The N1–C2 π bond order in luminol from energy bounds alone

Luminol, C₈H₇N₃O₂, has the SMILES Nc1cccc2c(=O)[nH][nH]c(=O)c12, whose order numbers its heavy atoms. It is held planar, with these (y, z) in Å: N1 (−1.36, −2.35), C2 (−0.26, −1.54), C3 (1.04, −2.10), C4 (2.17, −1.29), C5 (2.06, 0.10), C6 (0.79, 0.68), C7 (0.71, 2.16), O8 (1.67, 2.92), N9 (−0.57, 2.66), N10 (−1.72, 1.88), C11 (−1.71, 0.51), O12 (−2.80, −0.09), C13 (−0.38, −0.12), H on N1 (−1.26, −3.35), H on N1 (−2.28, −1.91). The other hydrogens lie on the outer bisectors, with C–H = 1.09 Å and N–H = 1.01 Å. Ĥ is the Coulomb Hamiltonian of 16 π electrons (76 more are frozen) in 10 orbitals: π₁² π₂² π₃² π₄² π₅² π₆² π₇² π₈² of Hartree–Fock (RHF) in 6-31G, and the lowest 2 of the 5 virtual π combinations closest to the STO-3G space. Its rounded integrals define a finite-basis problem, not the continuum one. Energies are in mEh, with totals counted from E(RHF) = −619.836 Eh. The Fock levels are π₁ −665 (28% each on N10 and N9), π₂ −578 (19% each on C7 and O12), π₃ −556 (20% on C2), π₄ −489 (27% on O12), π₅ −457 (34% on N1), π₆ −371, π₇ −356, π₈ −303 (26% on N1), π₉ 128 (19% on C6) and π₁₀ 184 (23% on C2). Percentages are uncertified weights of orbitals on atoms and, below, of vectors in excitations i → a of the RHF determinant (only the largest are listed).

ψ is the lowest of 825 ¹A′ states (in Cs), and A is the N1–C2 π bond order, ½(u†v + v†u) summed over spin, for their atomic p_x orbitals u and v. Operators are projected on these states. Atomic orbitals are the valence STO-3G functions, projected on all valence π orbitals, inactive ones included, and Löwdin-orthogonalized. Enclose ⟨A⟩ in ψ from the concavity of the lowest energy of Ĥ + λA, using a sharp floor under the second level and these trial states, found anew at each λ in fixed orbitals: Ritz vectors in the Hartree–Fock determinant's Krylov spaces. Bounds are rounded outwards. Widths are taken from the printed bounds; other table entries, intermediate steps and diagnostics use unrounded values.

As exceptions, the worked example's bounds on ⟨A⟩, its δ, each λ* and ratios quoted in the text come from the printed numbers. The Ritz bound U is rounded up, and Temple's L down.

Shell by shell, RHF gives 2×0.0051 (π₁) + 2×0.0366 (π₂) + 2×0.1729 (π₃) + 2×0.0748 (π₄) + 2×0.1070 (π₅) + 2×0.0001 (π₆) − 2×0.0019 (π₇) − 2×0.1615 (π₈) ≈ 0.466. A's spectrum lies between A₋ = −0.7 and A₊ = 0.93. With ψ as a trial state, the lowest ¹A′ level of Ĥ + λ(A − 0.47) obeys E₀(λ) ≤ E₀(0) + λ(⟨A⟩ − 0.47). So ⟨A⟩ is enclosed by a Ritz bound U ≥ E₀(0) and Temple's L = E − σ²/(β − E) ≤ E₀(±λ), where E and σ are a trial state's mean energy and spread. β is the second level (at λ = 0, 83% π₈ → π₉) rounded down, and is proved by an untimed Cholesky factorization after lifting the lowest state. λ is in mEh.

Krylov 4 (4 functions) has U = −26.065. At λ = 50, L = −26.9506 − 13.128²/(226 + 26.9506) ≈ −27.632, so ⟨A⟩ ≥ 0.47 + (−27.632 + 26.065)/50 ≈ 0.438. At λ = −50, L = −26.3068 − 11.744²/(217 + 26.3068) ≈ −26.874, so ⟨A⟩ ≤ 0.47 + (−26.065 + 26.874)/50 ≈ 0.487.
λ | E | σ | β | L | ⟨A⟩
−200 | −33.426 | 21.8 | 196 | −35.506 | ≤ 0.518
−100 | −27.631 | 14.5 | 211 | −28.511 | ≤ 0.495
−50 | −26.307 | 11.7 | 217 | −26.874 | ≤ 0.487
−20 | −26.030 | 11.0 | 220 | −26.522 | ≤ 0.493
−10 | −26.026 | 10.9 | 221 | −26.511 | ≤ 0.515
0 | −26.066 | 11.0 | 222 | −26.556 | –
10 | −26.151 | 11.2 | 223 | −26.656 | ≥ 0.410
20 | −26.281 | 11.5 | 224 | −26.813 | ≥ 0.432
50 | −26.951 | 13.1 | 226 | −27.632 | ≥ 0.438
100 | −29.049 | 17.4 | 229 | −30.227 | ≥ 0.428
200 | −37.393 | 28.0 | 231 | −40.309 | ≥ 0.398

Summed over excited states, the uncertified curvature −E₀″(0) is χ = 2×0.0795²/249 (83% π₈ → π₉) + 2×0.153²/300 (55% π₈ → π₁₀) + 2×0.160²/346 (42% π₆ → π₉) + 2×0.128²/430 (73% π₅ → π₁₀) + … ≈ 0.000495. If the uncertainty δ = U − L(0) = 0.491 and χ stayed constant, ±λ would give a width of 2δ/λ + χλ, which is least, 0.044, at λ* = √(0.982/0.000495) ≈ 45. Of the actual 0.049, rounding aside, about 52% comes from curvature, 39% from the errors of L and the rest from the error of U. Upper bounds E cannot replace L: doing so at λ = ±2 would claim [0.46332, 0.46422], and miss the true 0.46300.

For each trial space, trying round λ in a range set by λ*, the excitation gap and A's spread, and with the width in units of 0.00313, the distance from RHF's 0.46613 to the uncertified true 0.46300:
trial | dimension | ms each | δ | λ* | best λ tried | lower | upper | width
RHF | 1 | <0.1 | 110 | 670 | ±200 | −0.2 | A₊ | 360
Krylov 2 | 2 | 0.8 | 9.9 | 200 | ±200 | 0.34 | 0.60 | 83
Krylov 4 | 4 | 1 | 0.49 | 45 | ±50 | 0.438 | 0.487 | 16
Krylov 6 | 6 | 2 | 0.041 | 13 | ±10 | 0.455 | 0.470 | 4.8
Krylov 8 | 8 | 3 | 0.0046 | 4.3 | ±5 | 0.4607 | 0.4651 | 1.4
Krylov 12 | 12 | 4 | 5.0×10⁻⁵ | 0.45 | ±0.5 | 0.46277 | 0.46323 | 0.15

From Krylov 4 to Krylov 12, δ shrinks 9800-fold and the width 110-fold. The RHF value, 0.466133, is first excluded by Krylov 8, and Krylov 12 proves that correlation in this space lowers ⟨A⟩ by 0.00290 to 0.00337. Of the uncertified shift, −0.00313, changes of occupation (chiefly π₆ −0.019, π₇ −0.006, π₈ −0.019, π₉ +0.036 and π₁₀ +0.025) supply −0.00151. The other −0.00162 is off-diagonal, A_pq times the density matrix, with its largest terms from π₈–π₁₀ (2×0.158×(−0.00923) ≈ −0.0029), π₄–π₁₀ (2×0.0529×0.0138 ≈ 0.0015) and π₅–π₈ (2×0.0473×(−0.00615) ≈ −0.00058).